A sum of squares for a compass model in a field on an infinite sawtooth chain

Each site has a spin ½ with Pauli matrices X, Y, Z, and a string is a product of these. H is the sum of h over all shifts of the site numbers by multiples of 2. Enclose the ground-state energy per cell, e₀, for
  (a) h = 4Y₁Y₂ + 4X₁X₃ + 4Z₂Z₃ − Y₁ − Y₂
  (b) h = −2Y₁Y₂ − 2Z₁Z₃ − 2X₂X₃ − Y₁ − 2Y₂

Bounds are rounded outwards (lower ones down, upper ones up). Unless stated otherwise, percentages come from the rounded numbers as printed.

(a) Giving each term its own lowest eigenvalue, e₀ ≥ −14. The aim is to write the energy as a constant plus squares A†A, whose means cannot be negative. H is unchanged by shifts. Average the ground state over them, and write ≃ between operators that then have equal means. In A†A, two strings with real coefficients leave a cross term only if they commute, and a relative factor i reverses that. Take
  A₁ = 9 + 4Y₁Y₂ + 6X₁X₃ + 6Z₂Z₃ + 3iZ₃Y₄X₅ − 3iY₃X₄Z₅
    A₁†A₁ = 187 + 72Y₁Y₂ + 108X₁X₃ + 108Z₂Z₃ + 36X₁Y₃Y₄X₅ + 36X₁Z₃X₄Z₅ − 36Z₂X₃X₄Z₅
  A₂ = 6 + 6Y₃Y₄ + 2X₃X₅ + 2Z₄Z₅ − 2Y₄ + 3iZ₂X₃Y₄ − 3iX₁Z₃Y₄
    A₂†A₂ = 102 + 72Y₃Y₄ + 24X₃X₅ + 24Z₄Z₅ − 24Y₄ − 24Y₃ + 36Z₂Z₃ + 36X₁X₃ − 8X₃Y₄X₅ − 12X₁Y₃Y₄X₅ + 12Z₂X₃X₄Z₅ − 12X₁Z₃X₄Z₅ ≃ 102 + 72Y₁Y₂ + 60X₁X₃ + 60Z₂Z₃ − 24Y₂ − 24Y₁ − 8X₁Y₂X₃ − 12X₁Y₃Y₄X₅ + 12Z₂X₃X₄Z₅ − 12X₁Z₃X₄Z₅
Let W = A₁†A₁ + 3A₂†A₂, and compare it with the energy term by term:
operator | coefficient in W | in 72h
Y₁Y₂ | 72 + 3·72 = 288 | 288
X₁X₃ | 108 + 3·60 = 288 | 288
Z₂Z₃ | 108 + 3·60 = 288 | 288
Y₁ | 3·(−24) = −72 | −72
Y₂ | 3·(−24) = −72 | −72
X₁Y₃Y₄X₅ | 36 + 3·(−12) = 0 | 0
X₁Z₃X₄Z₅ | 36 + 3·(−12) = 0 | 0
Z₂X₃X₄Z₅ | −36 + 3·12 = 0 | 0
X₁Y₂X₃ | 3·(−8) = −24 | 0
1 | 187 + 3·102 = 493 | 0
So 72h ≃ W − 493 + 24X₁Y₂X₃. As ⟨W⟩ ≥ 0 and no string's mean exceeds 1 in size, e₀ ≥ (−493 − 24)/72 = −517/72 ≥ −7.1806.

For an upper bound, start from the uniform mixture with Y₂ = Y₄ = 1, X₁X₃ = X₃X₅ = −1, repeated every four sites. With c = cos θ and s = sin θ, U = exp(iθG/2) has U†PU = cP + i·sPG if P anticommutes with G. Apply U, with all its repeats, in turn for
  G = X₄Z₅, c₁ = 12/13, s₁ = 5/13
  G = X₂Z₃, c₂ = 12/13, s₂ = 5/13
  G = Z₃X₅, c₃ = 24/25, s₃ = −7/25
Only products of the fixed strings have nonzero means in the starting state, so ⟨Y₁Y₂⟩ = ⟨Y₁⟩ = 0, ⟨X₁X₃⟩ = ⟨X₃X₅⟩ = −c₁c₂c₃ = −3456/4225, ⟨Z₂Z₃⟩ = −s₂ = −5/13, ⟨Y₂⟩ = c₂ = 12/13, ⟨Y₃Y₄⟩ = c₂s₃ = −84/325, ⟨Z₄Z₅⟩ = −s₁c₃ = −24/65, ⟨Y₃⟩ = c₁c₂s₃ = −1008/4225, ⟨Y₄⟩ = c₁ = 12/13. The terms of h and of its shift by 2 give e₀ ≤ [4·(−3456/4225) + 4·(−5/13) − 12/13 + 4·(−84/325) + 4·(−3456/4225) + 4·(−24/65) + 1008/4225 − 12/13]/2 ≤ −6.1003.

Hence −7.1806 ≤ e₀ ≤ −6.1003, a gap of 18% of the trial energy's depth below the spectrum's mean (at 0). A ring of 12 sites gives −6.455 (uncertified). Of the unrounded lower bound's slack in that ring, in shares rounded to add up, the squares in turn hold 54%, 34%, and the leftover terms 12%.

(b) Term by term, e₀ ≥ −9. Average as before. Take
  A₁ = 2 − 5X₂X₃ + 5iZ₂X₃
    A₁†A₁ = 54 − 20X₂X₃ − 50Y₂
  A₂ = 4 − X₄X₅ − 3Y₅ − 2Z₁Z₅
    A₂² = 30 − 8X₄X₅ − 24Y₅ − 16Z₁Z₅ ≃ 30 − 8X₂X₃ − 24Y₁ − 16Z₁Z₅
  A₃ = 6 − 2Z₁Z₃ − 2X₂X₃ − 4Y₃Y₄ − 2Z₃Z₅ − Y₃
    A₃² = 65 − 24Z₁Z₃ − 24X₂X₃ − 48Y₃Y₄ − 24Z₃Z₅ − 12Y₃ + 8Z₁Z₅ + 8Y₄ ≃ 65 − 48Z₁Z₃ − 24X₂X₃ − 48Y₁Y₂ − 12Y₁ + 8Z₁Z₅ + 8Y₂
Let W = 2A₁†A₁ + A₂² + 2A₃²:
operator | in W | in 48h
Y₁Y₂ | 2·(−48) = −96 | −96
Z₁Z₃ | 2·(−48) = −96 | −96
X₂X₃ | 2·(−20) − 8 + 2·(−24) = −96 | −96
Y₁ | −24 + 2·(−12) = −48 | −48
Y₂ | 2·(−50) + 2·8 = −84 | −96
Z₁Z₅ | −16 + 2·8 = 0 | 0
1 | 2·54 + 30 + 2·65 = 268 | 0
So 48h ≃ W − 268 − 12Y₂. Thus e₀ ≥ (−268 − 12)/48 = −35/6 ≥ −5.8334.

For an upper bound, start from the state with Y₁ = Y₂ = Y₃ = Y₄ = 1, repeated every four sites. Apply U, with all its repeats, in turn for
  G = Z₃X₅, c₁ = 24/25, s₁ = −7/25
  G = Z₁X₃, c₂ = 24/25, s₂ = −7/25
  G = Z₂X₃, c₃ = 24/25, s₃ = 7/25
Then ⟨Y₁Y₂⟩ = ⟨Y₃Y₄⟩ = ⟨Y₃⟩ = c₁c₂c₃ = 13824/15625, ⟨Z₁Z₃⟩ = −c₁s₂c₃ = 4032/15625, ⟨X₂X₃⟩ = s₃ = 7/25, ⟨Y₁⟩ = c₁c₂ = 576/625, ⟨Y₂⟩ = c₃ = 24/25, ⟨Z₃Z₅⟩ = −s₁c₂c₃ = 4032/15625, ⟨X₄X₅⟩ = 0, ⟨Y₄⟩ = 1. The terms of h and of its shift by 2 give e₀ ≤ [−2·(13824/15625) − 2·(4032/15625) − 2·(7/25) − 576/625 − 2·(24/25) − 2·(13824/15625) − 2·(4032/15625) − 13824/15625 − 2]/2 ≤ −5.4287.

Hence −5.8334 ≤ e₀ ≤ −5.4287, a gap of 7.5% of the trial energy's depth below the spectrum's mean (at 0). A ring of 12 sites gives −5.613. The squares hold 11%, 42%, 43%, and the leftover terms 4%.